The Hartree–Fock weight in quartet GaGe, from energy moments

GaGe has a bond of 2.50 Å, with z pointing from Ga to Ge. Ĥ is the Coulomb Hamiltonian of 7 electrons (56 more are frozen) in 8 orbitals: 13σ² 14σ² 15σ¹ 7π² of Hartree–Fock (ROHF) in cc-pVTZ, and the 3 virtual combinations closest to the STO-3G space. Its rounded integrals define a finite-basis problem, not the continuum one. Energies are in mEh, with totals counted from E(ROHF) = −3998.674 Eh. The spin-averaged Fock levels are 13σ −596 (70% on Ge), 14σ −407 (72% on Ga), 15σ −133 (58% on Ge), 7π −115 (82% on Ge), 8π 137 (82% on Ga) and 16σ 330 (56% on Ga). Percentages are uncertified weights of orbitals on atoms and, below, of vectors in excitations i → a of the ROHF determinant (only the largest are listed).

ψ is the lowest of 352 ⁴A₂ states (in C₂v), with energy E₀. Bound w = |⟨Φ|ψ⟩|², for the ROHF determinant Φ, from its Lanczos coefficients a_k (diagonal) and b_k, which encode its energy moments, and a sharp floor under the second level. Bounds are rounded outwards. Widths are taken from the printed bounds; other table entries, intermediate steps and diagnostics use unrounded values.

As exceptions, (V/D)², the share of the variance and the share of the slack come from the printed numbers.

The second ⁴A₂ level (57% 14σ → 15σ), rounded down, is β = 82. A verified Cholesky factorization of Ĥ − β plus a rank-one term proves that only ψ lies below it (this step needs the whole matrix, and is not timed below). So w is Φ's whole weight below 82. These are the heaviest excitations in ψ, each with the norm V and mean energy D of its part of ĤΦ, and the first-order weight (V/D)² (all uncertified):
excitation | coupling V | energy D | (V/D)² | weight in ψ
14σ 7π → 15σ 8π | 44 | 328 | 0.018 | 0.015
14σ² → 8π² | 82 | 664 | 0.015 | 0.014
14σ → 16σ | 56 | 563 | 0.0099 | 0.0072
13σ 14σ → 7π 8π | 58 | 706 | 0.0067 | 0.0069
15σ 7π → 8π 16σ | 54 | 587 | 0.0085 | 0.0055

Their V² make up 61% of the variance, b₁² = 171.46². With a₁ = 0, Cantelli's inequality gives w ≥ 82²/(82² + 171.46²) ≈ 0.186. Next, a₂ = 755.33, so the Ritz values are 377.665 ∓ √(377.665² + 171.46²) = −37.10 and 792.43. As E₀ is below the first, averaging (Ĥ − 792.43)² in Φ gives w ≤ (171.46² + 792.43²)/829.53² ≈ 0.956 (Gauss). For the other side, the pivots of the Lanczos matrix minus β start from d₁ = −82, with d₂ = 755.33 − 82 + 171.46²/82 = 1031.8. Closing the chain with a* = β + b₂²/d₂ = 82 + 309.47²/1031.8 = 174.8 makes β an eigenvalue, with the levels −68.4, 82 and 916.5 (Gauss–Radau) and the lowest eigenvector (1, −0.3988, 0.5075). No spectrum with these moments has less weight below β (Chebyshev–Markov–Stieltjes), so w ≥ 1/(1 + 0.3988² + 0.5075²) ≈ 0.705.

Repeating this for 10 steps (0.7 ms to find a_k and b_k), the lowest levels also enclose E₀ (Lehmann, Ritz). The last column uses the uncertified w = 0.92397:
k | a_k | b_k | d_k | a* | E₀ ≥ | E₀ ≤ | w ≥ | w ≤ | width/(1 − w)
1 | 0 | 171 | −82 | −277 | −358.6 | 0 | 0.186 | 1 | 11
2 | 755 | 309 | 1032 | 175 | −68.4 | −37.1 | 0.705 | 0.956 | 3.3
3 | 1147 | 526 | 972 | 366 | −47.4 | −41.0 | 0.873 | 0.943 | 0.92
4 | 1244 | 643 | 878 | 553 | −44.1 | −42.0 | 0.910 | 0.938 | 0.37
5 | 1063 | 566 | 510 | 709 | −43.45 | −42.60 | 0.918 | 0.933 | 0.20
6 | 1216 | 569 | 507 | 721 | −43.27 | −42.92 | 0.9216 | 0.9284 | 0.089
7 | 1370 | 697 | 649 | 831 | −43.20 | −43.04 | 0.9229 | 0.9264 | 0.046
8 | 1525 | 744 | 693 | 880 | −43.166 | −43.099 | 0.9235 | 0.9253 | 0.024
9 | 1518 | 685 | 638 | 818 | −43.154 | −43.125 | 0.92381 | 0.92464 | 0.011
10 | 1379 | 753 | 561 | 1093 | −43.151 | −43.137 | 0.92391 | 0.92432 | 0.0054

At k = 3, 73% of the slack is in the lower bound, whose spectrum puts 0.080 at 82. The true second level has 0.012, and the heaviest excited levels have 0.012 at 83 (57% 14σ → 15σ), 0.0046 at 198 (53% 13σ → 15σ) and 0.0092 at 595 (18% 15σ 7π → 8π 16σ), uncertified. Lowering β to 19 or −18 would leave w ≥ 0.731 or 0.324. Knowing E₀ = −43.15 would give Eckart's w ≥ 82/125.15 ≈ 0.655, and Gordon's w ≤ 1/(1 + (43.15/171.46)²) ≈ 0.941, and then [0.896, 0.933] at k = 2, [0.918, 0.929] at k = 3 and [0.9221, 0.9258] at k = 4.

Varying Ga–Ge, with new orbitals each time:
Ga–Ge | b₁ | a₂ | b₂ | β | w ≥ (Cantelli) | w at k = 2 | w later | heaviest excitation
2.20 Å | 179 | 810 | 344 | 77 | 0.155 | [0.665, 0.958] | [0.9296, 0.9323] at k = 7 | 1.9% 14σ 7π → 15σ 8π
2.50 Å | 171 | 755 | 309 | 82 | 0.186 | [0.705, 0.956] | [0.9229, 0.9264] at k = 7 | 1.5% 14σ 7π → 15σ 8π
2.90 Å | 162 | 696 | 262 | 80 | 0.196 | [0.741, 0.954] | [0.9239, 0.9271] at k = 7 | 1.8% 14σ² → 8π²
3.40 Å | 152 | 653 | 205 | 61 | 0.138 | [0.754, 0.954] | [0.9229, 0.9257] at k = 8 | 2.3% 14σ² → 8π²
4.00 Å | 147 | 642 | 162 | 48 | 0.096 | [0.781, 0.955] | [0.9386, 0.9432] at k = 6 | 3.2% 14σ² → 8π²